Frustrating spins 1/2 on a polyhedron of 12 triangles and 3 quadrilaterals

All 11 sites have spin s = 1/2. H = Σ J Sᵢ·Sⱼ over 24 bonds:
J = 1 on 1–6, 2–6, 2–10, 3–10, 4–6, 4–10, 5–6, 6–7, 6–8, 8–10, 9–10, 10–11
J = x on 1–2, 1–4, 2–3, 2–7, 2–9, 3–4, 4–5, 4–11, 5–8, 7–8, 8–9, 8–11
As x rises from 0, bound the first point x* at which the ground state's total spin changes.

Bounds are rounded outwards (lower ones down, upper ones up), and the intercepts and slopes of the states' lines are rounded up. Percentages come from the printed bounds.

Write H = A + xB. For x ≤ 0, Lieb–Mattis applies to the sublattices {1…5,7,8,9,11} and {6,10}, of spins 9×1/2 = 9/2 and 2×1/2 = 1, so S = 7/2. Let E be the lowest energy with S = 7/2, and F that of the other 5 sectors. Certified diagonalization (<0.1 s) gives, at x = 0:
S | multiplets | energy ≥ | slope ⟨B⟩ ≤
1/2 | 132 | −3.055 | −0.455
3/2 | 165 | −3.410 | 0.785
5/2 | 110 | −3.705 | 1.853
7/2 | 44 | −3.969 | 2.893
9/2 | 10 | −0.771 | 2.898
11/2 | 1 | 2.999 | 3.001

Split B into solvable pieces, with S(…) summing spins:
  S₂·S(1,3,7,9) ≥ −(1/2)×(2 + 1) = −1.5; likewise S₄·S(1,3,5,11) and S₈·S(5,7,9,11)
So B ≥ −3×1.5 = −4.5. By Weyl, F ≥ −3.705 − 4.5x while E's state at x = 0 gives E ≤ −3.968 + 2.893x, so x* ≥ 0.263/7.393 ≥ 0.0355.

E and F are concave, so they lie above their chords and below their states' lines ⟨A⟩ + x⟨B⟩. The spin holds while one of E's lines is under F's chords, and has changed once one of F's lines is under E's chords. A coarse scan first finds the spin changed at x = 0.5, so start there.
x = 0.5: E ≥ −2.546 with line −3.924 + 2.758x, and F ≥ −3.772 (S = 1/2) with line −2.235 − 3.071x.
  −3.968 + 2.893x minus F's chord is −0.263 at 0 and 1.2505 at 0.5, so x* ≥ 0.5×0.263/1.5135 ≥ 0.086.
  S = 5/2's line from x = 0, −3.704 + 1.853x, minus E's chord is 0.265 at 0 and −0.2315 at 0.5, so x* ≤ 0.5×0.265/0.4965 ≤ 0.27.
x = 0.2: E ≥ −3.393 with line −3.964 + 2.864x, and F ≥ −3.337 (S = 5/2) with line −3.7 + 1.822x.
  [0, 0.2] is safe: at worst, at 0.2, −3.391 < −3.337.
  −3.964 + 2.864x minus F's chord is −0.0542 at 0.2 and 1.24 at 0.5, so x* ≥ 0.2 + 0.3×0.0542/1.2942 ≥ 0.212.
  −3.7 + 1.822x minus E's chord is 0.0574 at 0.2 and −0.243 at 0.5, so x* ≤ 0.2 + 0.3×0.0574/0.3004 ≤ 0.258.
x = 0.28: E ≥ −3.164 with line −3.96 + 2.847x, and F ≥ −3.233 (S = 1/2) with line −2.999 − 0.829x.
  −3.964 + 2.864x minus F's chord is −0.0542 at 0.2 and 0.07092 at 0.28, so x* ≥ 0.2 + 0.08×0.0542/0.12512 ≥ 0.234.
  −3.7 + 1.822x minus E's chord is 0.0574 at 0.2 and −0.02584 at 0.28, so x* ≤ 0.2 + 0.08×0.0574/0.08324 ≤ 0.256.
x = 0.25: E ≥ −3.2493 with line −3.9627 + 2.8539x, and F ≥ −3.2457 (S = 5/2) with line −3.6981 + 1.8098x.
  [0.2, 0.25] is safe: at worst, at 0.25, −3.249 < −3.246.
  −3.9627 + 2.8539x minus F's chord is −0.003525 at 0.25 and 0.069392 at 0.28, so x* ≥ 0.25 + 0.03×0.003525/0.072917 ≥ 0.2514.
  −3.6981 + 1.8098x minus E's chord is 0.00365 at 0.25 and −0.027356 at 0.28, so x* ≤ 0.25 + 0.03×0.00365/0.031006 ≤ 0.2536.
x = 0.255: E ≥ −3.235 with line −3.9624 + 2.8528x, and F ≥ −3.2367 (S = 5/2) with line −3.6977 + 1.8085x.
  −3.9627 + 2.8539x minus F's chord is −0.003525 at 0.25 and 0.0017445 at 0.255, so x* ≥ 0.25 + 0.005×0.003525/0.0052695 ≥ 0.2533.
  −3.6981 + 1.8098x minus E's chord is 0.00365 at 0.25 and −0.001601 at 0.255, so x* ≤ 0.25 + 0.005×0.00365/0.005251 ≤ 0.2535.

So 0.2533 ≤ x* ≤ 0.2535. The width is 0.079% of the lower end, and Weyl's bound reached 14% of that end. To first order in x, S = 5/2 would cross at (−3.705 + 3.969)/(2.893 − 1.853) ≈ 0.254. Classical spins start to cant near 0.250. Further diagonalization finds a ground state with S = 5/2 at x = 0.254; S = 1/2 at x = 0.5, 1, 1.5, 2, 3, 5 and 10.